Cutting planes from counting electrons and coupling spins: 7 electrons in 6 orbitals of MnH₄ with its Mn–H2, Mn–H3, Mn–H4 and Mn–H5 bonds stretched to 2.15 Å

MnH₄, tetrahedral at the metal, with its Mn–H2, Mn–H3, Mn–H4 and Mn–H5 bonds stretched from 1.67 to 2.15 Å. We keep 7 electrons in 6 delocalized ROHF/def2-SVP orbitals of the doublet, named by their main parts, and freeze the other 22. Filled in the mean field: 1 = σ(H3–Mn–H4) + σ(H4–Mn–H5), 2 = s(H2) − s(H4), 3 = σ(H3–Mn–H4) − σ(H4–Mn–H5). Half filled: 4 = d(Mn). Empty: 5 = dyz(Mn) + s(H2) − s(H3) + s(H4) − s(H5), 6 = s(Mn).

H = Σ h_pq E_pq + ½ Σ (pq|rs)(E_pq E_rs − δ_qr E_ps), where E_pq = a_p†a_q + b_p†b_q, and a and b annihilate up and down electrons. Our bounds are for this finite model, defined by these rounded integrals, with h_pq = h_qp, (pq|rs) = (qp|rs) = (rs|pq) and all others zero. All energies are in millihartree.
h11 = −1854, h22 = −1774, h33 = −1783, h44 = −2402, h55 = −1800, h66 = −1533, h12 = −2, h15 = −20, h16 = −100, h25 = 11, h56 = −4
(11|11) = 256, (11|22) = 250, (11|33) = 261, (11|44) = 299, (11|55) = 262, (11|66) = 260, (22|22) = 344, (22|33) = 174, (22|44) = 287, (22|55) = 268, (22|66) = 260, (33|33) = 344, (33|44) = 286, (33|55) = 268, (33|66) = 260, (44|44) = 887, (44|55) = 331, (44|66) = 319, (55|55) = 289, (55|66) = 272, (66|66) = 272
(12|12) = 71, (13|13) = 84, (14|14) = 3, (15|15) = 70, (16|16) = 37, (24|24) = 3, (25|25) = 84, (26|26) = 39, (34|34) = 3, (35|35) = 84, (36|36) = 39, (45|45) = 3, (46|46) = 5, (56|56) = 59
(11|12) = −1, (11|15) = −4, (11|25) = −2, (11|26) = 1, (11|56) = 4, (22|12) = 6, (22|15) = 76, (22|16) = −11, (22|23) = −1, (22|25) = 6, (22|26) = −4, (22|56) = −64, (33|12) = −1, (33|15) = −75, (33|16) = −14, (33|23) = 1, (33|25) = −1, (33|26) = 1, (33|56) = 64, (44|12) = −2, (44|15) = 16, (44|16) = 68, (44|25) = −10, (44|26) = 1, (55|15) = 2, (55|16) = −19, (55|25) = −1, (66|15) = 2, (66|16) = −3, (66|25) = −1
(12|25) = 75, (12|26) = −40, (12|34) = 3, (12|35) = −1, (12|56) = −1, (13|23) = −1, (13|24) = 3, (13|25) = −1, (13|35) = −81, (13|36) = −43, (14|23) = 1, (14|45) = 1, (14|46) = 4, (15|16) = 4, (15|23) = −1, (15|26) = −1, (15|56) = −59, (16|25) = −1, (16|56) = −1, (23|35) = 1, (23|46) = 1, (23|56) = 1, (24|35) = −2, (25|26) = −51, (25|34) = 2, (25|36) = 1, (25|56) = −1, (26|35) = 1, (26|56) = 1, (35|36) = 51

How far can a lower bound on the energy E of the lowest doublet be raised by linear inequalities that can be derived by hand, with no new matrix conditions? The variational 2-RDM (two-electron reduced density matrix) lower bound, or bootstrap, is a semidefinite program. Its unknowns are the one- and two-body moments (expectation values), and it minimizes ⟨H⟩ under conditions that the true state meets. The moments that it finds, the minimizer, need not be those of any state. They can be taken real, and averaged over spin rotations. For an open shell, averaging over rotations makes the program smaller but the bound weaker. We start with the sum rules ⟨N⟩ = 7, ⟨E_pq N⟩ = 7⟨E_pq⟩ and ⟨S²⟩ = ¾, and with ⟨O†O⟩ ≥ 0 for every O that removes two electrons (the P condition), adds two (Q) or moves one (G). At each step we try several further conditions, and keep the cheapest that gains at least half as much as the best.

For orbital 1, say, α1 = a1†a1, β1 = b1†b1, α1′ = 1 − α1, n1 = E11, m1 = 2 − n1, q1 = n1 − 1, S1 is its spin, and z1, s1 and d1 project on zero, single and double occupation. A configuration lists the number of electrons in each orbital. The upper bound comes from a truncated configuration-interaction (CI) trial state, here CI in the configurations 222100, 220120, 202120, 220111, 202111, 122101, 200122, 022120, 202102, 220102, 022102 and 102121, at −8200.117. Its main configurations, with their weights rounded down, are 222100 79.1%, 202120 7.4%, 220120 7.2%, 202111 2.5%, 220111 2.4%, 200122 0.29%. We build several such states with the help of full CI, which is affordable here, and pick one with a small error. Full CI also guides the search, by showing how much is left to gain. Numbers are computed in floating point unless they are called proved. Proved bounds are rounded outwards. Unproved energies and gains can be off by 1 in their last digit, as we round them so that they add up. Working uses the printed numbers, an expectation value given without working uses the unrounded moments, and a 0 may be a small number rounded.

Step 1. P, Q and G give −8207.866, which leaves a gap of 7.749. We show a few of the moments, rounded, in units of 10⁻⁴. We mostly pick ones that differ a lot from the trial state's, or that a test below depends on.
moment | meaning | trial state | minimizer
d6 | s(Mn) doubly occupied | 73 | 246
z1 | orbital 1 empty | 25 | 121
S2·S4 | spin correlation of orbital 2 and d(Mn) | 0 | 322
S4·S5 | spin correlation of d(Mn) and orbital 5 | −6 | −632
S5·S6 | spin correlation of orbital 5 and s(Mn) | −373 | −428
E61 | an electron from orbital 1 to s(Mn) | 719 | 863
E51² | a pair from orbital 1 to orbital 5 | −773 | −1245
Against the trial state, the minimizer changes the terms of H that move no electrons by +5.88. Among the others, it saves most on moving an electron from orbital 1 to s(Mn) (−9.44), then a pair from orbital 1 to orbital 5 (−3.30), then a pair from orbital 1 to s(Mn) (−3.26).

To find the numbered tests, we scan thousands of simple inequalities at the minimizer, and pick a few that it breaks, favouring short ones with a large estimated gain.

(1) Let T = S1 + S5 + S6, the spin of orbitals 1, 5 and 6, and X = s5 − s1 − s6. If just 5 is singly occupied, X = 1 and a spin is left over, so T² ≥ ¾. Otherwise X ≤ 0. So T² ≥ ¾X.
⟨T² − ¾X⟩ = ⟨(3/2) s1 + (3/2) s6 + 2 S1·S5 + 2 S1·S6 + 2 S5·S6⟩ = (3/2)(52) + (3/2)(250) + 2(3) + 2(−32) + 2(−428) = −461, which is impossible. The trial state gives 52.

(2) X = α5 + α6 − β6 takes integer values, so X(X − 1) ≥ 0.
⟨½X(X − 1)⟩ = ⟨β6 + α5α6 − α5β6 − α6β6⟩ = 371 + 44 − 329 − 246 = −160, which is impossible. The trial state gives 16.5.

(3) The spin of s(Mn) can't pair fully with orbitals 1 and 5 at once. They have spin j ≤ 1, and its product with a spin ½ is at least −(j + 1)/2. So S6·(S1 + S5) ≥ −s6.
⟨s6 + S1·S6 + S5·S6⟩ = 250 + (−32) + (−428) = −210, which is impossible. The trial state gives 134. Mixing in 210/344 ≈ 61% of the trial state would repair it, so alone it can close at most that much of the gap.

A triangle inequality says that the probabilities of an occupation pattern on three spin orbitals and of its opposite have a nonnegative sum.
A condition's cost is its number of Lagrange multipliers: one for an equation or inequality, and r(r + 1)/2 for each spin block with r rows, which makes 2034 for P, Q and G. Its gain is the rise in the bound when we add it and solve again.
condition | cost | gain
(1) alone | 1 | 0.520
(2) alone | 1 | 2.141
(3) alone | 1 | 1.059
(2) for every choice of orbitals | 30 | 2.174
(1) for every choice of orbitals | 60 | 0.529
(3) for every choice of orbitals | 60 | 1.069
all triangle inequalities | 440 | 2.556
We keep (2) alone, and the gap falls to 5.608.

Step 2.
moment | meaning | trial state | minimizer
q4n6 | excess electrons in d(Mn) times electrons in s(Mn) | 0 | 143
S2·S4 | spin correlation of orbital 2 and d(Mn) | 0 | 231
S3·S4 | spin correlation of orbital 3 and d(Mn) | 0 | −270
S4·S5 | spin correlation of d(Mn) and orbital 5 | −6 | −451
E61 | an electron from orbital 1 to s(Mn) | 719 | 966

(4) X = α4 + β4 − α6 takes integer values, so X(X − 1) ≥ 0.
⟨½X(X − 1)⟩ = ⟨α6 + α4β4 − α4α6 − β4α6⟩ = 398 + 23 − 269 − 201 = −49, which is impossible. The trial state gives 0.

(5) An orbital that is empty or doubly occupied acts as a spin ½ (Anderson's pseudospin), which adding a pair flips. W = ¼[(n4 − 1)(n6 − 1) − (E46² + E64²)] is a product of the pseudospins of d(Mn) and s(Mn). It is ¼ or −¾ if neither is singly occupied, and otherwise 0. So W ≤ ¼(1 − s4).
⟨¼(1 − s4) − W⟩ = ⟨¼ + ¼ q4 − ¼ s4 − ¼ q4n6 + ½ E64²⟩ = 2500 + ¼(22) − ¼(9976) − ¼(143) + ½(−55) ≈ −52, which is impossible. The trial state gives 0.

(6) While orbital 2 holds one electron, the other orbitals have spin 0 or 1, to make ½ in all. Then S2·S = ½(S² + S2² − (S − S2)²) is ¾ or −¼. So S2·S ≤ ¾ s2.
⟨S2·S⟩ = ⟨¾ s2 + S1·S2 + S2·S3 + S2·S4 + S2·S5 + S2·S6⟩ = ¾(172) + 3 + (−2) + 231 + 41 + 10 = 412
⟨¾ s2 − S2·S⟩ = ¾(172) − 412 = −283, which is impossible. The trial state gives 0.

condition | cost | gain
(4) alone | 1 | 0.371
(5) alone | 1 | 0.022
(6) alone | 1 | 0.030
(4), (5) and (6) | 3 | 0.399
(6) for every choice of orbitals | 6 | 0.030
(4) for every choice of orbitals | 30 | 0.371
(5) for every choice of orbitals | 30 | 0.111
(3) for every choice of orbitals | 60 | 0.027
all triangle inequalities | 440 | 0.415
The last addition has cut the gain of (3) for every choice of orbitals from 1.069 to 0.027. We keep (4) alone, and the gap falls to 5.237.

Step 3.
moment | meaning | trial state | minimizer
z1 | orbital 1 empty | 25 | 109
m1n6 | holes in orbital 1 times electrons in s(Mn) | 56 | 474
S2·S4 | spin correlation of orbital 2 and d(Mn) | 0 | 210
S4·S5 | spin correlation of d(Mn) and orbital 5 | −6 | −554
E61 | an electron from orbital 1 to s(Mn) | 719 | 950

(7) X = α1′ + α2′ + α3′ − α6 takes integer values, so X(X − 1) ≥ 0.
⟨½X(X − 1)⟩ = ⟨α6 + α1′α2′ + α1′α3′ − α1′α6 + α2′α3′ − α2′α6 − α3′α6⟩ = 403 + 40 + 45 − 132 + 7 − 206 − 208 = −51, which is impossible. The trial state gives 0.4.

(8) The spin of d(Mn) can couple to orbital 1 only while that holds one electron, and S1·S4 is −¾ in a singlet and ¼ in a triplet. So S1·S4 ≥ −¾ s1.
⟨¾ s1 + S1·S4⟩ = ¾(60) + (−88) = −43, which is impossible. The trial state gives 18.7. So alone it can close at most 43/61.7 ≈ 70% of the gap.

condition | cost | gain
(7) alone | 1 | 0.185
(8) alone | 1 | 0.040
(7) and (8) | 2 | 0.201
(8) for every choice of orbitals | 30 | 0.040
(5) for every choice of orbitals | 30 | 0.005
all triangle inequalities | 440 | 0.044
We keep (7) alone, and the gap falls to 5.052.

In one more step we solve with 9 conditions, but the one that we would keep narrows the gap by under 1%. We stop without it.

Erdahl's T1 condition is ⟨O†O + OO†⟩ ≥ 0 for any sum O of products of three annihilators. The three-body terms cancel. T2 is like T1, but for products of a creator followed by two annihilators. T2′ extends T2 by letting each of its two squares add its own single annihilators, on any of the same orbitals, to O.
These three additions cost 3, and close 35% of the gap. Leaving out each addition in turn would lose 1.674, 0.438 and 0.185. For comparison, P, Q and G would leave 2.066 with all of T1 at a cost of 2695, or 0.850 with all of T2′ at a cost of 30201. On top of all of T2′, our inequalities would add next to nothing.

For the member of the multiplet with Sz = S, which S₊ annihilates, instead of the average over rotations, P, Q and G alone would cost 5772 and leave an energy gap of 5.253.

For the conditions that we kept, the Lagrange multipliers write H as a constant plus terms with nonnegative expectation values (a sum-of-squares certificate, too long to print). Rounding them and the trial state, checking in exact arithmetic and rounding the result outwards proves −8205.169 ≤ E ≤ −8200.116.
Evaluating the certificate in the trial state shows where the remaining gap is, rounded so as to add up: 1.164 in P, 1.461 in Q, 2.182 in G, 0.242 in (2) and 0.003 in (7). The other condition has under 0.001. Full CI gives −8200.918, so 0.801 of the gap is the trial state's own error.